Consistent marginals for the spin-(½, 1) Heisenberg cross-coupled ladder with single-ion anisotropy

Each cell n ∈ ℤ has spins aₙ and bₙ of lengths ½ and 1 (ħ = 1), and

H = Σₙ [aₙ·aₙ₊₁ + bₙ·bₙ₊₁ + 0.5 aₙ·bₙ + aₙ·bₙ₊₁ + bₙ·aₙ₊₁ + (bᶻₙ)²].

Bound the ground-state energy per cell, e, by requiring a cluster's density matrix to look translation invariant.

Gaps and percentages come from the printed, rounded numbers, unless stated otherwise.

On the consecutive sites b₁, a₂, b₂, a₃, b₃ (written b₁…b₃), sharing each term equally among its copies gives

K = a₂·a₃ + (1/2) (b₁·b₂ + b₂·b₃ + b₁·a₂ + b₂·a₃) + (1/4) (a₂·b₂ + a₃·b₃) + a₂·b₃ + (1/3) [(bᶻ₁)² + (bᶻ₂)² + (bᶻ₃)²],

whose translates add up to H. The lowest sectors of K begin at −2.4609 for total Sᶻ = 0 (26 states), −2.269 for ±1 (22) and −1.252 for ±2 (13). So e ≥ −2.4609 (bounds are verified and rounded outwards). Averaged over translations, the true state has the same reduced density matrix (marginal) on b₁a₂b₂ and b₂a₃b₃, and minimizing ⟨K⟩ under that condition raises the bound to −2.3616. To see what matters, each row below requires one more operator to have the same mean on all its copies in the cluster. Each was picked for its gain and simplicity, from up to 13 tried at that step.

operator | copies' means in the previous optimal density matrix | e ≥ | part of the full gain so far | lost if only this row is dropped (from unrounded values)
(bᶻₙ)² | 0.35, 0.52, 0.43 | −2.4233 | 38% | 29%
aˣₙbˣₙ + aʸₙbʸₙ | 0.40, 0.51 | −2.3933 | 68% | 39%
bᶻₙaᶻₙ₊₁ | −0.038, −0.115 | −2.3743 | 87% | 6%
bₙ·aₙ₊₁ | −0.591, −0.571 | −2.3729 | 89% | 1%
(bᶻₙ)²(bᶻₙ₊₁)² | 0.241, 0.259 | −2.3717 | 90% | 0.3%
bˣₙbˣₙ₊₁ + bʸₙbʸₙ₊₁ | −1.158, −1.109 | −2.3685 | 93% | 7%
bₙ·bₙ₊₁ | −1.356, −1.373 | −2.3632 | 98% | 5%

The multipliers of these conditions add terms that cancel between translates. Rounded, they give the certificate

K′ = a₂·a₃ + 1.1 b₁·b₂ − 0.1 b₂·b₃ + 0.25 a₂·b₂ + 0.25 a₃·b₃ + a₂·b₃ + 0.4 b₁·a₂ + 0.6 b₂·a₃ + 0.4 (bᶻ₁)² + 0.7 (bᶻ₂)² − 0.1 (bᶻ₃)² − 0.6 (aˣ₂bˣ₂ + aʸ₂bʸ₂) + 0.6 (aˣ₃bˣ₃ + aʸ₃bʸ₃) + 0.65 bᶻ₁aᶻ₂ − 0.65 bᶻ₂aᶻ₃ − 0.1 (bᶻ₁)²(bᶻ₂)² + 0.1 (bᶻ₂)²(bᶻ₃)² − 0.9 (bˣ₁bˣ₂ + bʸ₁bʸ₂) + 0.9 (bˣ₂bˣ₃ + bʸ₂bʸ₃).

The lowest sectors of K′ begin at −2.36765 for total Sᶻ = 0, −2.364 for ±1 and −1.715 for ±2. So e ≥ −2.3677. The last row's −2.3632 uses the multipliers before rounding, and the full −2.3616 uses all the conditions, in separate certificates.

Matrix-product states of bond dimension χ give e ≤ −1.821 (χ = 2), −1.994 (χ = 4), −2.024 (χ = 8) and −2.028 (χ = 16 to 32). The best product state found has −1.545, so the correlation energy is about 0.483. The table's three lower bounds impose no condition, equal means for the terms of H, and equal marginals. The gap from the third to −2.028 is given relative to the correlation energy.

best cluster tried of each length | states | no condition | terms of H | marginals | gap | time
a₁…b₂ | 36 | −2.888 | −2.888 | −2.888 | 178% | 0.3 s
b₁…b₃ | 108 | −2.4609 | −2.403 | −2.3616 | 69% | 0.08 s
a₁…b₃ | 216 | −2.264 | −2.220 | −2.197 | 35% | 0.2 s
b₁…b₄ | 648 | −2.257 | −2.195 | −2.172 | 30% | 1 s

Hence −2.172 ≤ e ≤ −2.028. The lower bound comes from the marginals on b₁…b₄, by a separate certificate that is not printed. On b₁…b₄, operators outside H close 14% of the gap left at −2.195.

uncertified mean (a selection) | optimum on 5 spins | on 7 | trial state
aₙ·aₙ₊₁ | −0.400 | −0.338 | −0.319
bₙ·bₙ₊₁ | −1.370 | −1.279 | −1.202
aₙ·bₙ | 0.479 | 0.494 | 0.493
aₙ·bₙ₊₁ | −0.721 | −0.650 | −0.614
bₙ·aₙ₊₁ | −0.582 | −0.650 | −0.614
(bᶻₙ)² | 0.472 | 0.497 | 0.474
aˣₙbˣₙ + aʸₙbʸₙ | 0.430 | 0.426 | 0.441
bᶻₙaᶻₙ₊₁ | −0.105 | −0.134 | −0.105

The optimum has entropy 1.24 bits on b₁…b₃ but 2.06 on b₁a₂b₂, a drop that no translation-invariant state can have. On b₁…b₄ the drop is 1.1 bits.

With coefficient g on O = (bᶻₙ)², equal marginals within a₁…b₃ and freshly optimized trial states with χ ≤ 16 give:

g | e ≥ | e ≤ | product state | gap | ⟨O⟩ at the optimum | in the trial state
0.25 | −2.591 | −2.422 | −1.878 | 31% | 0.610 | 0.585
0.5 | −2.446 | −2.281 | −1.761 | 32% | 0.552 | 0.542
1 | −2.197 | −2.028 | −1.545 | 35% | 0.446 | 0.474
1.5 | −1.985 | −1.805 | −1.352 | 40% | 0.403 | 0.416
2 | −1.794 | −1.611 | −1.180 | 42% | 0.360 | 0.362